Closed walks for free fermions on a graph of eight sites and ten bonds

Each site has one fermion mode, and the number of particles is free. Enclose the lowest eigenvalue E₀ of
  (a) H = (−c₁†c₂ + c₁†c₃ + c₂†c₄ − c₃†c₄ − 2c₃†c₅ + c₄†c₆ − c₄†c₇ − 2c₅†c₇ − c₆†c₈ + c₇†c₈ + h.c.)
  (b) H = (c₁†c₂ − c₁†c₃ − c₂†c₄ − c₃†c₄ − c₃†c₅ − c₄†c₆ − c₄†c₇ − c₅†c₇ + c₆†c₈ − c₇†c₈ + h.c.)
  (c) H = (c₁†c₂ − c₁†c₃ + c₂†c₄ − c₃†c₄ − c₃†c₅ + c₄†c₆ − c₄†c₇ − c₅†c₇ + c₆†c₈ − c₇†c₈ + h.c.) + c₁†c₁ − c₂†c₂ + c₃†c₃ − c₄†c₄ + c₅†c₅ − c₆†c₆ + c₇†c₇ + c₈†c₈

Bounds, including intermediate ones, are rounded outwards (lower ones down, upper ones up). Percentages come from the rounded numbers as printed.

(a) Let T be the one-particle matrix. Filling its negative levels gives E₀ = (tr T − S)/2, with S = tr |T|. S is bounded through the traces of powers of T, which are sums over closed walks. Here tr T = 0. Applied to each site's unit vector, T, T² and T³ give
  site 1 (and 8, in another order): (0, −1, 1, 0, 0, 0, 0, 0), (2, 0, 0, −2, −2, 0, 0, 0), (0, −4, 8, 0, 0, −2, 6, 0)
  site 2 (and 6): (−1, 0, 0, 1, 0, 0, 0, 0), (0, 2, −2, 0, 0, 1, −1, 0), (−4, 0, 0, 6, 6, 0, 0, −2)
  site 3 (and 7): (1, 0, 0, −1, −2, 0, 0, 0), (0, −2, 6, 0, 0, −1, 5, 0), (8, 0, 0, −14, −22, 0, 0, 6)
  site 4: (0, 1, −1, 0, 0, 1, −1, 0), (−2, 0, 0, 4, 4, 0, 0, −2), (0, 6, −14, 0, 0, 6, −14, 0)
  site 5: (0, 0, −2, 0, 0, 0, −2, 0), (−2, 0, 0, 4, 8, 0, 0, −2), (0, 6, −22, 0, 0, 6, −22, 0)
Their squared norms add up to tr T² = 2·2 + 2·2 + 2·6 + 4 + 8 = 32, tr T⁴ = 2·12 + 2·10 + 2·66 + 40 + 88 = 304 and tr T⁶ = 2·120 + 2·92 + 2·780 + 464 + 1040 = 3488. By Hölder's inequality, √((tr T²)³/tr T⁴) ≤ S ≤ √(n tr T²) for n sites. That is √(32³/304) ≤ S ≤ √(8·32), or 10.3821 ≤ S ≤ 16.

By the rows' sums of absolute values, every level has a size x between 0 and 4. Sum over the levels a polynomial that is nonnegative there, and whose only odd power is x:
  (2x − 3)²(4 − x)(x + 7) = −4x⁴ + 139x² − 363x + 252, so S ≤ (−4·304 + 139·32 + 252·8)/363 = 5248/363 ≤ 14.4574
  (2x² − 9x + 8)²(4x² + 36x + 97) = 16x⁶ − 456x⁴ + 6033x² − 11664x + 6208, so S ≤ (16·3488 − 456·304 + 6033·32 + 6208·8)/11664 = 9994/729 ≤ 13.7092
  x(2x − 5)²(4 − x)(36x² + 324x + 845) = −144x⁶ + 4504x⁴ − 56325x² + 84500x, so S ≥ (144·3488 − 4504·304 + 56325·32)/84500 ≥ 11.0704
Finally, E₀ = −S/2.

Hence −6.8546 ≤ E₀ ≤ −5.5352, a gap of 24% of the upper bound's depth below the spectrum's mean (at 0). Numerically (uncertified) E₀ ≈ −6.2925, so the upper bound has 57% of the slack.

(b) Here tr T = 0. Applied to each site's unit vector, T, T² and T³ give
  site 1 (and 8): (0, 1, −1, 0, 0, 0, 0, 0), (2, 0, 0, 0, 1, 0, 0, 0), (0, 2, −3, 0, 0, 0, −1, 0)
  site 2 (and 6): (1, 0, 0, −1, 0, 0, 0, 0), (0, 2, 0, 0, 0, 1, 1, 0), (2, 0, 0, −4, −1, 0, 0, 0)
  site 3 (and 7): (−1, 0, 0, −1, −1, 0, 0, 0), (0, 0, 3, 0, 0, 1, 2, 0), (−3, 0, 0, −6, −5, 0, 0, −1)
  site 4: (0, −1, −1, 0, 0, −1, −1, 0), (0, 0, 0, 4, 2, 0, 0, 0), (0, −4, −6, 0, 0, −4, −6, 0)
  site 5: (0, 0, −1, 0, 0, 0, −1, 0), (1, 0, 0, 2, 2, 0, 0, 1), (0, −1, −5, 0, 0, −1, −5, 0)
So tr T² = 2·2 + 2·2 + 2·3 + 4 + 2 = 20, tr T⁴ = 2·5 + 2·6 + 2·14 + 20 + 10 = 80 and tr T⁶ = 2·14 + 2·21 + 2·71 + 104 + 52 = 368. By Hölder's inequality, √(20³/80) ≤ S ≤ √(8·20), or 10 ≤ S ≤ 12.6492.

Now x ≤ 4:
  (2x − 3)²(4 − x)(x + 7) = −4x⁴ + 139x² − 363x + 252, so S ≤ (−4·80 + 139·20 + 252·8)/363 = 1492/121 ≤ 12.3306
  (x² − 3x + 2)²(x² + 6x + 11) = x⁶ − 12x⁴ + 75x² − 108x + 44, so S ≤ (368 − 12·80 + 75·20 + 44·8)/108 = 35/3 ≤ 11.6667
  x(x − 2)²(4 − x)(x² + 8x + 18) = −x⁶ + 26x⁴ − 232x² + 288x, so S ≥ (368 − 26·80 + 232·20)/288 = 61/6 ≥ 10.1666
Finally, E₀ = −S/2.

Hence −5.8334 ≤ E₀ ≤ −5.0833, a gap of 15% of the upper bound's depth below the spectrum's mean (at 0). Numerically E₀ ≈ −5.3491, so the lower bound has 65% of the slack.

(c) Here tr T = 2. Applied to each site's unit vector, T, T² and T³ give
  site 1 (and 8): (1, 1, −1, 0, 0, 0, 0, 0), (3, 0, −2, 2, 1, 0, 0, 0), (5, 5, −8, 0, 3, 2, −3, 0)
  site 2 (and 6): (1, −1, 0, 1, 0, 0, 0, 0), (0, 3, −2, −2, 0, 1, −1, 0), (5, −5, 0, 9, 3, −3, 1, 2)
  site 3 (and 7): (−1, 0, 1, −1, −1, 0, 0, 0), (−2, −2, 4, 0, −2, −1, 2, 0), (−8, 0, 8, −9, −8, 1, 4, −3)
  site 4: (0, 1, −1, −1, 0, 1, −1, 0), (2, −2, 0, 5, 2, −2, 0, 2), (0, 9, −9, −9, 2, 9, −9, 0)
  site 5: (0, 0, −1, 0, 1, 0, −1, 0), (1, 0, −2, 2, 3, 0, −2, 1), (3, 3, −8, 2, 7, 3, −8, 3)
So tr T² = 2·3 + 2·3 + 2·4 + 5 + 3 = 28, tr T⁴ = 2·18 + 2·19 + 2·33 + 45 + 23 = 208 and tr T⁶ = 2·136 + 2·154 + 2·299 + 409 + 217 = 1804. By Hölder's inequality, √(28³/208) ≤ S ≤ √(8·28), or 10.2731 ≤ S ≤ 14.9667.

Now x ≤ 5:
  (2x − 3)²(5 − x)(x + 8) = −4x⁴ + 187x² − 507x + 360, so S ≤ (−4·208 + 187·28 + 360·8)/507 = 2428/169 ≤ 14.3669
  (x² − 4x + 3)²(x² + 8x + 19) = x⁶ − 23x⁴ + 235x² − 384x + 171, so S ≤ (1804 − 23·208 + 235·28 + 171·8)/384 = 207/16 = 12.9375
  x(2x − 5)²(5 − x)(8x² + 80x + 225) = −32x⁶ + 1300x⁴ − 18125x² + 28125x, so S ≥ (32·1804 − 1300·208 + 18125·28)/28125 ≥ 10.4827
Finally, E₀ = (2 − S)/2.

Hence −5.4688 ≤ E₀ ≤ −4.2413, a gap of 23% of the upper bound's depth below the spectrum's mean (at 1). Numerically E₀ ≈ −5.0903, so the upper bound has 69% of the slack.